Concavity in a coupling for the Bose–Hubbard model on a tetrahedron

The bonds ⟨ij⟩ are 1–2, 1–3, 1–4, 2–3, 2–4, 3–4. N bosons have H = −Σ t(bᵢ†bⱼ + bⱼ†bᵢ) + Σ U nᵢ(nᵢ − 1)/2. Bound the lowest eigenvalue E(U) over the whole range given, and at its midpoint the ground-state mean O of dH/dU, which is Σ nᵢ(nᵢ − 1)/2.
  (a) N = 4; t = 1; 1 ≤ U ≤ 7
  (b) N = 4; t = 3; −1 ≤ U ≤ 3

Bounds are rounded outwards (lower ones down, upper ones up). Percentages come from the rounded numbers as printed.

(a) Use the symmetric wavefunction ψ of the N positions, labelled by the sites' occupations. A hop from a site with n bosons then carries a factor n. No off-diagonal element is positive, so by Perron–Frobenius some ground state is nonnegative and has every symmetry. Up to the site permutations (1 2 3 4) and (1 2), the amplitudes (with their weights) are ψ₁ on 4000 (4), ψ₂ on 3100 (48), ψ₃ on 2200 (36), ψ₄ on 2110 (144), ψ₅ on 1111 (24). The weight w counts the configurations that share an amplitude, times N!/Π nᵢ!. H is symmetric for the squared norm Σ wψ², and ⟨H⟩ = Σ wψ(Hψ)/Σ wψ². On the amplitudes, H acts as
  (Hψ)₁ = 6Uψ₁ − 12ψ₂
  (Hψ)₂ = −ψ₁ + (−2 + 3U)ψ₂ − 3ψ₃ − 6ψ₄
  (Hψ)₃ = −4ψ₂ + 2Uψ₃ − 8ψ₄
  (Hψ)₄ = −2ψ₂ − 2ψ₃ + (−6 + U)ψ₄ − 2ψ₅
  (Hψ)₅ = −12ψ₄

For any positive ψ, the lowest level is a weighted average of the entry-by-entry ratios Hψ/ψ, as the overlap of ψ with that nonnegative ground state shows. So the least ratio is a lower bound (Barta). Barta's bound at the two ends:
  at U = 1, ψ = (26, 35, 39, 44, 50) gives Hψ = (−264, −372, −414, −468, −528) and E ≥ −117/11 ≥ −10.64
  at U = 7, ψ = (3, 8, 12, 24, 55) gives Hψ = (30, −31, −56, −126, −288) and E ≥ −21/4 = −5.25
A minimum of linear functions is concave, so in between E lies above the chord through these bounds: E ≥ −11.538 + 0.898U, with its left end kept and its slope rounded down.

The trial state (1, 3, 4, 6, 10) gives
  E ≤ [−144 − 7920 − 8640 − 60480 − 17280 + (24 + 1296 + 1152 + 5184)U]/(4 + 432 + 576 + 5184 + 2400) = (−94464 + 7656U)/8596,
so −7.946 ≤ E(4) ≤ −7.42. The midpoint's ground state is a trial state at both ends, so E(midpoint ± s) ≤ E(midpoint) ± sO. Thus (−5.25 + 7.42)/3 ≤ O ≤ (−7.42 + 10.64)/3, or 0.723 ≤ O ≤ 1.074. Numerically (uncertified) E(4) ≈ −7.434 and O ≈ 0.885, so the range is 40% of |O|.

(b) Now
  (Hψ)₁ = 6Uψ₁ − 36ψ₂
  (Hψ)₂ = −3ψ₁ + (−6 + 3U)ψ₂ − 9ψ₃ − 18ψ₄
  (Hψ)₃ = −12ψ₂ + 2Uψ₃ − 24ψ₄
  (Hψ)₄ = −6ψ₂ − 6ψ₃ + (−18 + U)ψ₄ − 6ψ₅
  (Hψ)₅ = −36ψ₄

Barta's bound at the two ends:
  at U = −1, ψ = (57, 50, 48, 46, 44) gives Hψ = (−2142, −1881, −1800, −1726, −1656) and E ≥ −414/11 ≥ −37.64
  at U = 3, ψ = (26, 35, 39, 44, 50) gives Hψ = (−792, −1116, −1242, −1404, −1584) and E ≥ −351/11 ≥ −31.91
The chord gives E ≥ −36.2075 + 1.4325U.

The trial state (12, 13, 14, 14, 15) gives
  E ≤ [−22464 − 307008 − 247968 − 1016064 − 181440 + (3456 + 24336 + 14112 + 28224)U]/(576 + 8112 + 7056 + 28224 + 5400) = (−1774944 + 70128U)/49368,
so −34.775 ≤ E(1) ≤ −34.53. The ends then give (−31.91 + 34.53)/2 ≤ O ≤ (−34.53 + 37.64)/2, or 1.310 ≤ O ≤ 1.555. Numerically E(1) ≈ −34.544 and O ≈ 1.414, so the range is 17% of |O|.